Barta bounds for the 3pπ level of NeH¹⁰⁺ at R = 0.8

An electron in ℝ³ has H = −½Δ − 10/r_A − 1/r_B in atomic units, with A and B fixed 0.8 apart. With ξ = (r_A+r_B)/0.8 and η = (r_B−r_A)/0.8, 3pπ is ρe^(iφ)f(ξ)g(η), in cylindrical ρ and φ, where f has one node and g has no node. We enclose its energy E without any integral.

Bounds are rounded outwards (lower ones down, upper ones up). Gaps come from the printed bounds.

For E = −(25/8)p², 2r_Ar_B(H−E) acts on fg as the sum of
X = −(ξ²−1)∂² − 4ξ∂ + p²(ξ²−1) − 8.8ξ and Y = −(1−η²)∂² + 4η∂ + p²(1−η²) − 7.2η.
X's second eigenvalue α and Y's lowest β grow with p and cancel at 3pπ, so α + β ≥ 0 at some p proves E ≥ −(25/8)p². Barta's inequality, applied between the nodes, keeps them within the ranges of Xf/f and Yg/g for trial functions with the right numbers of nodes. These ratios have poles unless Xf and Yg vanish at the nodes.

From below, take p = 1.417, t = (ξ−1)/(ξ+1) in [0,1), and f = (ξ+1)^(1.106) e^(−1.417ξ)h(t). Then Xf/f has the term (2.834×3.106 − 8.8)ξ ≥ 0.002404, and the rest is −5.3464 − 2.3292t − [t(1−t)²h″ + (2 − 5.456t − 2.212t²)h′]/h. Put h = (t−0.3245)exp(∫v dt) with v ≈ 0.0115, which makes Xf vanish at 0.3245. That makes the rest
0.7940 − 0.0164t + 0.0027t² − 0.0001t³,
which runs from 0.7940 at t = 0 to 0.7802 at 1. Adding the ξ term's 0.002404, α ≥ 0.782.
Put g = exp(∫v dη) with v = 1.681 − 0.076η. Then Yg/g = 2.0079 − 7.2η − 2.0079η² − (1−η²)(2.7498 − 0.2555η + 0.0058η²) + 4η(1.681 − 0.076η)
= −0.7419 − 0.2205η + 0.4321η² − 0.2555η³ + 0.0058η⁴,
whose turning and end values are 0.1720 at η = −1, −0.7772 at 0.39, −0.7701 at 0.77 and −0.7800 at 1. So β ≥ −0.780, α + β ≥ 0.002, and E ≥ −(25/8)(1.417)² ≥ −6.275. Here and below, coefficients are shown rounded, but each step and value uses the exact ones.

From above, take p = 1.41, and f = (ξ+1)^(1.12) e^(−1.41ξ)h(t). Then Xf/f has the term (2.82×3.12 − 8.8)ξ ≤ −0.0016, and the rest is −5.3984 − 2.3744t − [t(1−t)²h″ + (2 − 5.4t − 2.24t²)h′]/h. Put h = (t−0.3269)exp(∫v dt) with v ≈ 0.0156, which makes Xf vanish at 0.3269. That makes the rest
0.6884 + 0.0022t + 0.0042t² − 0.0002t³,
which runs from 0.6884 at t = 0 to 0.6946 at 1. Adding the ξ term's −0.0016, α ≤ 0.693.
Put g = exp(∫v dη) with v = 1.775 − 0.2η. Then Yg/g = 1.9881 − 7.2η − 1.9881η² − (1−η²)(2.9506 − 0.71η + 0.04η²) + 4η(1.775 − 0.2η)
= −0.9625 + 0.61η + 0.1225η² − 0.71η³ + 0.04η⁴,
whose turning and end values are −0.7000 at η = −1, −1.1465 at −0.47, −0.7004 at 0.61 and −0.9000 at 1. So β ≤ −0.700, α + β ≤ −0.007, and E ≤ −(25/8)(1.41)² ≤ −6.212.

At p = 1.417, α's floor 0.782 becomes −0.66 with the node 0.3245 at 0.3145 and 0.14 with the node 0.3245 at 0.3345. At p = 1.417, β's floor −0.780 becomes −7.51 without the coefficient 1.681 and −0.89 without the coefficient −0.076. Without (ξ+1)^(1.106), Xf/f would fall like −3.132ξ and give no bound.

Tuning p, the nodes and the polynomials in the two exponents, of the listed degrees in t and η, gives these bounds on E. It starts from a fit to the finite-difference results below. The slack is how far the floors lie under α and β at the true p.
degrees | lower | upper | gap/(−E) | slack under α, β | time
1, 0 | −11.2 | −3.0 | 131% | 0.0001, 6 | 80 ms
1, 1 | −6.30 | −5.83 | 7.5% | 0.0001, 0.06 | 80 ms
2, 2 | −6.267 | −6.220 | 0.75% | <10⁻⁶, 0.01 | 90 ms
2, 3 | −6.2600 | −6.2512 | 0.14% | <10⁻⁶, 0.002 | 70 ms
3, 4 | −6.2591 | −6.2577 | 0.022% | <10⁻⁶, 0.0006 | 0.1 s
4, 6 | −6.258742 | −6.258682 | 0.00096% | <10⁻⁶, 4×10⁻⁵ | 0.2 s
5, 8 | −6.2587223 | −6.2587191 | 5.1×10⁻⁵% | <10⁻⁶, 3×10⁻⁶ | 0.2 s

Finite differences, uncertified, give E ≈ −6.25872 and α = −β ≈ 0.7668, with f vanishing at t ≈ 0.325. At degree 2, the best Yg/g touches its floor at 0.37 (weight 0.74) and 1.00 (weight 0.26), the weights being the Lagrange multipliers of the search for the highest floor. As a distribution these have ⟨η⟩ = 0.53 and ⟨η²⟩ = 0.36, against the true 0.52 and 0.37.